Rydberg blockade on a cage of 16 corner-sharing triangles, at detuning Δ = 6

Among 24 atoms, the blockaded pairs are the path 1–2–…–24, 1–3, 1–8, 1–21, 2–15, 2–24, 3–5, 4–13, 4–14, 5–7, 6–12, 6–13, 7–9, 8–21, 9–11, 10–19, 10–20, 11–17, 12–17, 14–16, 15–24, 16–18, 18–23, 19–23, 20–22, 22–24. No such pair may be doubly excited. In units of half the Rabi frequency, H = −Σ σˣᵢ − Δk on the allowed configurations, where k counts excited atoms and Δ = 6. Bound the lowest energy E₀.

Bounds, including those on Hψ/ψ, ⟨k⟩ and the cliques' levels, are rounded outwards (lower ones down, upper ones up) unless marked ≈. Widths come from the printed bounds.

Keeping the blockade only inside the cliques {1,8}, {2,15,24}, {3,4,5}, {6,12,13}, {7}, {9,10,11}, {14}, {16,17,18}, {19,23}, {20,21,22} enlarges the space, which can only lower the energy. Each clique is then a superatom whose drive grows as √size, with lowest level −(6 + √(36 + 4×3))/2 > −6.465, −(6 + √(36 + 4×2))/2 > −6.317 and −(6 + √(36 + 4×1))/2 > −6.163, so E₀ ≥ −6×6.465 − 2×6.317 − 2×6.163 = −63.75.

Off-diagonal elements are ≤ 0, so E₀ ≥ min Hψ/ψ for any ψ > 0 (Barta). The N(k) configurations with k excitations leave at most F(k) atoms free to be excited. Take ψ = 2.1ᵏ. Then Hψ/ψ (last column) is lowest for an excited set that leaves the most free:
k | N | such a set | its free atoms | F | −k/2.1 − 6k − 2.1F ≥
0 | 1 | {} | {1…24} | 24 | −50.4
1 | 24 | {1} | {4,5,6,7,9…20,22,23,24} | 19 | −46.38
2 | 228 | {4,6} | {1,2,8,9,10,11,15…24} | 16 | −46.56
3 | 1096 | {1,4,6} | {9,10,11,15…20,22,23,24} | 12 | −44.63
4 | 2828 | {1,4,6,9} | {15…20,22,23,24} | 9 | −44.81
5 | 3824 | {1,4,6,9,15} | {17,18,19,20,22,23} | 6 | −44.99
6 | 2428 | {1,4,6,9,15,17} | {19,20,22,23} | 4 | −47.26
7 | 544 | {1,4,6,9,15,17,19} | {22} | 1 | −47.44
8 | 17 | {1,4,6,9,15,17,19,22} | {} | 0 | −51.81
So this ψ gives E₀ ≥ −51.81. From above, ψ = 22ᵏ weights the rows by N×484ᵏ, mostly k = 7 (6.2%) and k = 8 (93.7%). The unrounded weights give ⟨k⟩ ≥ 7.9368, so E₀ ≤ −(6 + 2/22)⟨k⟩ ≤ −48.34.

Now let ψ be any function of k. Barta gives E₀ ≥ −49.56 if every ratio r(k) = ψ(k+1)/ψ(k) has F(k)r(k) ≤ 49.56 − 6k − k/r(k−1). Rounding each down:
  r(0) = 49.56/24 → 2.065
  r(1) = (49.56 − 6 − 1/2.065)/19 → 2.267
  r(2) = (49.56 − 12 − 2/2.267)/16 → 2.292
  r(3) = (49.56 − 18 − 3/2.292)/12 → 2.52
  r(4) = (49.56 − 24 − 4/2.52)/9 → 2.663
  r(5) = (49.56 − 30 − 5/2.663)/6 → 2.947
  r(6) = (49.56 − 36 − 6/2.947)/4 → 2.881
  r(7) = (49.56 − 42 − 7/2.881)/1 → 5.13
and finally 49.56 − 48 − 8/5.13 ≈ 0.00055 ≥ 0. This is a tridiagonal eigenproblem with squared off-diagonals (k+1)F(k) = 24, 38, 48, 48, 45, 36, 28, 8. Rayleigh's upper bound replaces F(k) by its mean (k+1)N(k+1)/N(k), giving 24, 2²×228/24 ≈ 38.0, 3²×1096/228 ≈ 43.3, 4²×2828/1096 ≈ 41.3, 5²×3824/2828 ≈ 33.8, 6²×2428/3824 ≈ 22.9, 7²×544/2428 ≈ 11.0, 8²×17/544 ≈ 2.00.

Barta's and Rayleigh's bounds, each optimized separately, with parameters counted after symmetry and widths relative to the 1.3162 that driving provably gains below −48:
  ψ(k), from the two tridiagonal eigenvalues (8 parameters): [−49.5596, −48.3720], 90%
  a factor per excited atom (3 parameters): [−51.7129, −48.9951], 206%
  × a function of k (10 parameters): [−49.5596, −48.9979], 43%
  × a factor per free atom (13 parameters, 0.3 s): [−49.3556, −49.2460], 8.3%
  × second-neighbour pair factors (18 parameters, 0.1 s): [−49.3555, −49.2461], 8.3%
  eigenvector (all 10,990 configurations): [−49.3163, −49.3162]

With 18 parameters, the ψ found by minimizing ⟨H⟩ has min Hψ/ψ ≈ −100.37, while Barta's best ψ has ⟨H⟩ ≈ −47.93.

Eigenvectors also give E₀ ≥ −47.3721 at Δ = 5.75 and −51.2648 at 6.25. By concavity in Δ, the ground state's ⟨k⟩ lies between 4(49.3162 − 47.3721) = 7.7764 and 4(51.2648 − 49.3162) = 7.7944. So a measurement finds one of the 17 maximum independent sets with probability ≥ ⟨k⟩ − 7 ≥ 0.7764 (numerically 0.81).